The monomer–dimer gas on a two-dimensional net with coordination 4 and 5

The infinite net has sites A to E in each cell (r₁,r₂). The bonds are A–B, A–B(−1,0), A–C, A–D(−1,−1), A–E(0,−1), B–C(1,0), B–D, B–E(0,−1), C–D, C–E, D–E and their translates, where a bare letter means cell 0. Dimers cover bonds, no two sharing a site, with activity z = 2. Bound the pressure p = lim (ln Z)/N per site.

Bounds are rounded outwards (lower ones down, upper ones up). Gaps and percentages come from the printed numbers.

By Heilmann–Lieb the matching polynomial's roots are real, with squares x ≤ 4(5 − 1) = 16. So p is the mean of g(x) = ½ ln(1 + 2x), whose derivatives alternate in sign. By Godsil, ⟨xᵏ⟩ counts closed walks of length 2k on the tree of self-avoiding paths.

From A or B, the paths of 1, 2, … steps number 5, 17, 52, 164, 514, and the closed walks of 2, 4, … steps 5, 5² + 2×4 + 3×3 = 42, 5³ + 2×5×17 + 2×4² + 3×3² + 52 = 406, then 4196 and 45132.
From C or E, the paths of 1, 2, … steps number 4, 14, 46, 150, 456, and the closed walks of 2, 4, … steps 4, 4² + 2×4 + 2×3 = 30, 4³ + 2×4×14 + 2×4² + 2×3² + 46 = 272, then 2710 and 28524.
From D, the paths of 1, 2, … steps number 4, 14, 48, 148, 454, and the closed walks of 2, 4, … steps 4, 4² + 2×4 + 2×3 = 30, 4³ + 2×4×14 + 2×4² + 2×3² + 48 = 274, then 2754 and 29220.
With three rings of 3 bonds per cell, the mean first departs from that on the tree of all non-reversing paths at k = 3: 1648/5 − 6×3/5 = 326.

For k = 0, 1, …, the moments mₖ = ⟨xᵏ⟩ begin 1, 22/5, 174/5, 326, 16566/5, 176532/5, 1939926/5, 21782216/5. The means of (16 − x)xᵏ begin 58/5, 178/5, 1154/5, 9514/5, 88524/5, 884586/5.

A Gauss, Radau or Lobatto rule replaces the spectrum by a few weighted nodes with the same moments up to order K, fixing none, one or both ends of x's range as nodes. The others are the roots of a polynomial that is orthogonal under the weight which vanishes at those ends. The rule integrates a Hermite interpolant of g, whose remainder has one sign, so rules with a node at 0 give lower bounds and the others upper bounds.
K = 1: Lobatto gives (29/40) g(0) + (11/40) g(16), so p ≥ 0.480.
   Gauss gives g(22/5), so p ≤ 1.142.
K = 2: Radau gives (193/435) g(0) + (242/435) g(87/11), so p ≥ 0.785.
   Radau gives 0.8971 g(89/29) + (193/1875) g(16) ≈ 0.882 + 0.180, so p ≤ 1.062.
K = 3: Lobatto gives 0.3818 g(0) + 0.5770 g(577/89) + (349/8470) g(16) ≈ 0 + 0.7607 + 0.0720, so p ≥ 0.832.
   Gauss, from the roots of 193x² − 2161x + 2792, gives 0.6459 g(1.490) + 0.35414 g(9.7065) ≈ 0.4461 + 0.5341, so p ≤ 0.981.
K = 4: Radau, from the roots of 349x² − 5052x + 14099, gives 0.2848 g(0) + 0.4697 g(3.775) + 0.2455 g(10.70) ≈ 0 + 0.5040 + 0.3816, so p ≥ 0.885.
   Radau, from the roots of 2203x² − 21650x + 22611, gives 0.5855 g(1.188) + 0.3978 g(8.640) + 0.01672 g(16) ≈ 0.3562 + 0.5780 + 0.0292, so p ≤ 0.964.
K = 5: Lobatto, from the roots of 90444x² − 1194529x + 2910125, gives 0.2600 g(0) + 0.4477 g(3.222) + 0.2858 g(9.985) + 0.006471 g(16) ≈ 0 + 0.449 + 0.435 + 0.011, so p ≥ 0.895.
   Gauss, from the roots of 4724x³ − 83015x² + 354675x − 211672, gives 0.45915 g(0.71004) + 0.356464 g(5.60587) + 0.18439 g(11.257) ≈ 0.20290 + 0.44601 + 0.29111, so p ≤ 0.941.
K = 6: Radau, from the roots of 1799212x³ − 37517088x² + 220482489x − 318947529, gives 0.2128 g(0) + 0.3708 g(2.155) + 0.2725 g(7.080) + 0.1439 g(11.62) ≈ 0 + 0.310 + 0.370 + 0.229, so p ≥ 0.909.
   Radau, from the roots of 426292x³ − 6966744x² + 26851225x − 13717889, gives 0.425829 g(0.60122) + 0.353986 g(4.9682) + 0.217659 g(10.773) + 0.00252572 g(16) ≈ 0.1681 + 0.4234 + 0.3391 + 0.0044, so p ≤ 0.935.

Gaps are relative to the last row's midpoint, p ≈ 0.921, and some odd K are skipped.
K | p ≥ | p ≤ | gap/p
6 | 0.909 | 0.935 | 2.8%
7 | 0.912 | 0.928 | 1.7%
8 | 0.9168 | 0.9260 | 1.0%
10 | 0.9194 | 0.9229 | 0.38%
12 | 0.9203 | 0.9218 | 0.16%
14 | 0.92074 | 0.92127 | 0.058%
These rules and 14 exact moments took 2 s. The Mayer series begins 22/5 − 174/5 + 1304/3 − 33132/5 ≈ −6222, with growing terms. Over a range of z, K = 8 gives:
z | p ≥ | p ≤
1/2 | 0.48029 | 0.48059
1 | 0.6827 | 0.6849
2 | 0.9168 | 0.9260
4 | 1.173 | 1.200
8 | 1.444 | 1.500
20 | 1.814 | 1.925

The covered share of the sites is ρ = ⟨zx/(1 + zx)⟩. Its derivatives in x alternate too, and the rules without the top node are Padé approximants. These are the first few.
ρ ≤ 22z/(5 + 22z) ≤ 0.8980
ρ ≥ 242z/(55 + 435z) ≥ 0.5232
ρ ≤ (4246z + 13960z²)/(965 + 10805z + 13960z²) ≤ 0.8205
ρ ≥ (7678z + 50418z²)/(1745 + 25260z + 70495z²) ≥ 0.6493
ρ ≤ (103928z + 1004354z² + 1058360z³)/(23620 + 415075z + 1773375z² + 1058360z³) ≤ 0.7733
K = 14 gives 0.7263 ≤ ρ ≤ 0.7294. The Bethe approximation, which ignores rings, gives p ≈ 0.9263, and that lies 0.55% of p above the upper bound.